Stability against breakup of charges (−1, −3, +2, +2) of masses (2, 2, 1, 1) in a plane

Four point charges move in a continuous plane, with H = Σ pᵢ²/2mᵢ + Σᵢ<ⱼ qᵢqⱼ/rᵢⱼ and ħ = 1. Particles 1 to 4 have charges −1, −3, +2, +2 and masses 2, 2, 1, 1. E is the bottom of the spectrum, at zero total momentum, with identical particles symmetric in space. Labels such as 13 name groups of particles. Is there a bound state, and by how much?

All bounds are rounded outwards (lower ones down, upper ones up). Percentages come from the printed numbers and, except the first trial function's, are rounded down.

By the HVZ theorem the continuum starts at the lowest breakup into two fragments. A trial energy proves binding only against lower bounds on those. A fragment with no attraction counts as 0, and a pair with attraction −g/r and ν = 1/mᵢ + 1/mⱼ has −2g²/ν. Triples are bounded below by a verified local energy (Barta) or by their pairs. Upper bounds come from Gaussians or from their own breakups. Rounded outwards:
13, 14: g = 2, ν = 1.5, energy [−5.334, −5.333]
23, 24: g = 6, ν = 1.5, energy −48
123, 124: [−48.096, −48.000], not shown to be below its pair 23
134: [−5.346, −5.333], not shown to be below its pair 13
234: [−64.978, −64.560], at least 34% below its pair 23

The breakups, up to symmetry, are:
fragments | their charges | energy
234 + 1 | +1, −1 | [−64.978, −64.560]
13 + 24 | +1, −1 | [−53.334, −53.333]
123 + 4 | −2, +2 | [−48.096, −48.000]
134 + 2 | +3, −3 | [−5.346, −5.333]
12 + 34 | −4, +4 | 0
The lowest is 234 + 1. If the lowest breakup has oppositely charged fragments, their 1/r tail binds them. Here every breakup is of that type. So the system is bound whatever a trial function gives.

A first trial function is exp(−Σ aᵢⱼrᵢⱼ²), with a₁₃ = a₁₄ = 0.68, a₂₃ = a₂₄ = 15 and the rest zero. Its kinetic energy is Σaν ≈ (2 × 0.68 × 1.5 + 2 × 15 × 1.5) ≈ 47.0. Each ⟨1/r⟩ is √(2π/Ω), where Ω is the pair's resistance in a network of conductances aᵢⱼ: Ω₁₂ = 0.7686, Ω₁₃ = Ω₁₄ = 0.7672, Ω₂₃ = Ω₂₄ = 0.06522, Ω₃₄ = 0.1276. The potential energy is 3 × 2.859 − 4 × 2.862 − 12 × 9.815 + 4 × 7.017 ≈ −92.6. The total, about −45.6, is 30% short of −64.978.

Sums of such Gaussians, symmetrized and with every aᵢⱼ locally optimized as a random search adds terms, under a growing cap on their widths, give in ball arithmetic the upper bounds U. Margins are relative, and rounded down.
Gaussians | U | margin below −64.978 | below −64.560 (no proof) | seconds
1 | −54.0 | −16.9% | −16.4% | 0.02
3 | −64.4 | −0.890% | −0.248% | 0.08
8 | −66.4 | 2.18% | 2.85% | 0.3
20 | −67.162 | 3.36% | 4.03% | 1.0
60 | −67.311 | 3.59% | 4.26% | 2.5
200 | −67.323 | 3.60% | 4.27% | 11

U first passes −64.978 with eight Gaussians. The system is bound, by at least 2.34. A separate splitting of H into triples gives E ≥ −70.88, so the binding energy is at most 6.32.

In the last trial state (⟨1/r⟩ is rounded so as to raise the energy, and ⟨r⟩ is uncertified):
pairs | qᵢqⱼ | ⟨1/r⟩ | ⟨r⟩ | ⟨r⟩ of the pair alone
12 | +3 | 3.6895 | 0.430 | –
13, 14 | −2 | 4.2788 | 0.428 | 0.375
23, 24 | −6 | 12.862 | 0.169 | 0.125
34 | +4 | 6.4380 | 0.251 | –